Choosing moments to bound the energy of a seven-site cluster with 12 bonds in the attractive Hubbard model

The seven sites have one orbital each, and the 12 bonds are 1–2–…–7, 1–7, 2–4, 2–6, 3–6, 3–7 and 4–7. The Hamiltonian is H = −t Σ hᵢⱼ + U Σ nᵢ↑nᵢ↓, where hᵢⱼ = Σσ (c†ᵢσ cⱼσ + h.c.) hops along a bond. Here t = 1 and U = −4, so energies are in units of t.

E₀ is the lowest energy of this finite lattice model with five electrons. Which of 11 families of constraints raise a lower bound on it most cheaply?

Bounds are rounded outwards (lower ones down, upper ones up), and in the table of candidates, shares between 1.5% and 2% are rounded down. Unless stated otherwise, gaps and percentages come from the printed numbers.

The one-electron levels are −3.646, −0.732, 0 (three times), 1.646 and 2.732, so five free electrons leave an open shell, with one in the three orbitals at 0, at a total of −8.76. With the interaction, the best determinant found gives E₀ ≤ −13.437, and a Lanczos vector of spin 1/2 over 735 determinants gives E₀ ≤ −13.941. Their difference, 0.504, serves as the correlation energy.

A ground state chosen with total Sᶻ = ½ makes the matrix ⟨A†B⟩ positive semidefinite for A, B in any list of operators, and has ⟨A†(Σnᵢ − 5)⟩ = ⟨A†(Sᶻ − ½)⟩ = 0, so the least ⟨H⟩ under these conditions is a lower bound. The first list has 1, cᵢσ, nᵢ, nᵢ↑nᵢ↓, cᵢ↑cᵢ↓, the spins Sᵢ and their adjoints. Operators that lead to an impossible sector are set to annihilate the state. Averaging over the eight permutations of the sites that preserve H leaves 91 unknown moments, and the bound is −16.756, which up to rounding is the free value plus U for two pairs. No state has the optimal moments found. They make site 3 empty, single and double with probabilities p₀ = 0.660, p₁ = 0.133 and p₂ = 0.207, for which Cauchy–Schwarz limits √(⟨h₂₃⟩² + ⟨h₃₄⟩² + ⟨h₃₆⟩² + ⟨h₃₇⟩²) to √(8p₁)(√p₀ + √p₂) = 1.31, yet they have √(0.756² + 0.756² + 0.756² + 0.756²) = 1.51.

At site 2 the equations of motion are
  [c₂↑, H] = −c₁↑ − c₃↑ − c₄↑ − c₆↑ − 4n₂↓c₂↑,
  [n₂↓c₂↑, H] = −4n₂↓c₂↑ − (n₂↓c₁↑ − S⁻₂c₁↓ + c†₁↓c₂↑c₂↓) − (n₂↓c₃↑ − S⁻₂c₃↓ + c†₃↓c₂↑c₂↓) − (n₂↓c₄↑ − S⁻₂c₄↓ + c†₄↓c₂↑c₂↓) − (n₂↓c₆↑ − S⁻₂c₆↓ + c†₆↓c₂↑c₂↓).
They suggest some of these 11 candidates, each taken together with adjoints, spin-rotated images and i ↔ j:
- Hubbard operators: nᵢ↓cᵢ↑ on the 7 sites
- spin-flip hops: c†ᵢ↑cⱼ↓ on the 12 bonds
- singlet pairs: cᵢ↑cⱼ↓ − cᵢ↓cⱼ↑ on the 12 bonds
- spin-dressed electrons: Sᶻᵢcⱼ↑ + S⁻ᵢcⱼ↓ on the 12 bonds
- charge-dressed electrons: nᵢcⱼ↑ on the 12 bonds
- pair-dressed holes: c†ⱼ↓cᵢ↑cᵢ↓ on the 12 bonds
- spin-3/2 operators: S⁺ᵢcⱼ↓ on the 12 bonds
- assisted hops: Σσ (nᵢ,−σ − ½)c†ᵢσ cⱼσ on the 12 bonds
- distant pair dressings: c†ₖ↓cᵢ↑cᵢ↓ on the 8 pairs i, k two bonds apart
- two-site density matrices: ρ ⪰ 0 on the 12 bonds
- three-site density matrices: ρ ⪰ 0 on the 24 connected triples

Each round tries every candidate left. The table gives the share of the remaining gap that it closes, and in brackets the moments that it adds. Of those that close at least 2% and a third of the round's largest share, the best per added moment is kept. A row ends when its family is kept. We stop after six rounds. Figures for sets whose bounds aren't printed use unrounded values.

candidate | round 1 | round 2 | round 3 | round 4 | round 5 | round 6
Hubbard operators | 65% (36)
spin-flip hops | 21% (122) | 0% (112) | 5% (110) | 4% (97) | 2% (80) | 3% (37)
singlet pairs | 0% (29) | 0% (24) | 0% (15) | 0% (15) | 0% (13) | 0% (6)
spin-dressed electrons | 20% (152) | 9% (175) | 7% (263) | 9% (327) | 8% (380) | 13% (249)
charge-dressed electrons | 0% (141) | 23% (161) | 31% (240)
pair-dressed holes | 0% (126) | 13% (158) | 18% (254) | 41% (236)
spin-3/2 operators | 0% (229) | 1% (254) | 2% (334) | 4% (406) | 1% (459) | 8% (291)
assisted hops | 23% (179) | 0% (160) | 3% (160) | 1.5% (143) | 0.4% (126) | 0.3% (54)
distant pair dressings | 0% (92) | 29% (118)
two-site density matrices | 27% (16) | 8% (0) | 6% (0) | 3% (0) | 0.1% (0) | 0% (0)
three-site density matrices | 50% (746) | 49% (714) | 39% (686) | 29% (564) | 23% (497)

round | added | moments | largest block | seconds for the kept set | E₀ ≥ | gap/correlation energy
1 | Hubbard operators | 127 | 8 | 0.08 | −14.938 | 198%
2 | distant pair dressings | 245 | 11 | 0.1 | −14.645 | 140%
3 | charge-dressed electrons | 485 | 17 | 0.3 | −14.428 | 97%
4 | pair-dressed holes | 721 | 23 | 0.9 | −14.228 | 57%
5 | three-site density matrices | 1218 | 23 | 2.7 | −14.161 | 44%
6 | spin-dressed electrons | 1467 | 29 | 5.0 | −14.132 | 38%

The distant pair dressings work together with the Hubbard operators: they raise the bound by under 0.001 in round 1, but by 0.293 in round 2. Once the Hubbard operators are in, the gain from two-site density matrices falls from 0.766 to 0.077. Leaving one family out of the final set multiplies its gap by 4.1 (Hubbard operators), 1.35 (distant pair dressings), 1.46 (charge-dressed electrons), 1.59 (pair-dressed holes), 1.38 (three-site density matrices) and 1.15 (spin-dressed electrons).

Here are some uncertified moments of the optima found, beside the symmetry-averaged trial state's. Spin correlations are left out where the energy needn't fix them yet.

moment | round 1 | round 2 | round 6 | trial state
⟨n₁⟩ | 0.783 | 0.819 | 1.020 | 1.364
⟨n₂⟩ | 0.735 | 0.710 | 0.623 | 0.394
⟨n₃⟩ | 0.493 | 0.523 | 0.467 | 0.695
⟨n₁↑n₁↓⟩ | 0.272 | 0.283 | 0.393 | 0.526
⟨n₂↑n₂↓⟩ | 0.270 | 0.249 | 0.176 | 0.082
⟨n₃↑n₃↓⟩ | 0.125 | 0.137 | 0.101 | 0.161
⟨h₁₂⟩ | 0.779 | 0.776 | 0.748 | 0.790
⟨h₂₃⟩ | 0.683 | 0.682 | 0.683 | 0.695
⟨h₂₄⟩ | 0.524 | 0.505 | 0.510 | 0.458
⟨S₁·S₂⟩ | – | – | −0.032 | −0.038
⟨S₂·S₃⟩ | – | – | −0.029 | −0.030
⟨S₂·S₄⟩ | – | – | −0.017 | −0.017

With the multipliers checked in interval arithmetic, the families kept give −14.132 ≤ E₀ ≤ −13.941. For other values of U, here is the bracket with the first list and Hubbard operators, and the share of it that one more family closes.

U | −8 | −2 | 1 | 2 | 4 | 8 | 16
E₀ ≤ | −20.747 | −11.084 | −7.996 | −7.428 | −6.669 | −5.880 | −5.282
E₀ ≥ | −22.238 | −11.575 | −8.199 | −7.940 | −7.605 | −7.161 | −6.672
spin-flip hops | 0% | 0% | 0% | 0% | 0% | 0% | 0%
singlet pairs | 0% | 0% | 0% | 0% | 0% | 0% | 0%
spin-dressed electrons | 8% | 9% | 46% | 52% | 51% | 48% | 43%
charge-dressed electrons | 28% | 21% | 16% | 13% | 11% | 10% | 8%
pair-dressed holes | 14% | 10% | 4% | 3% | 3% | 2% | 2%
spin-3/2 operators | 3% | 1% | 2% | 2% | 1% | 1% | 1%
assisted hops | 2% | 0% | 0% | 0% | <0.1% | 1% | 3%
distant pair dressings | 27% | 34% | 25% | 23% | 18% | 14% | 8%
two-site density matrices | 12% | 3% | <0.1% | 5% | 10% | 13% | 14%
three-site density matrices | 53% | 46% | 28% | 37% | 40% | 42% | 39%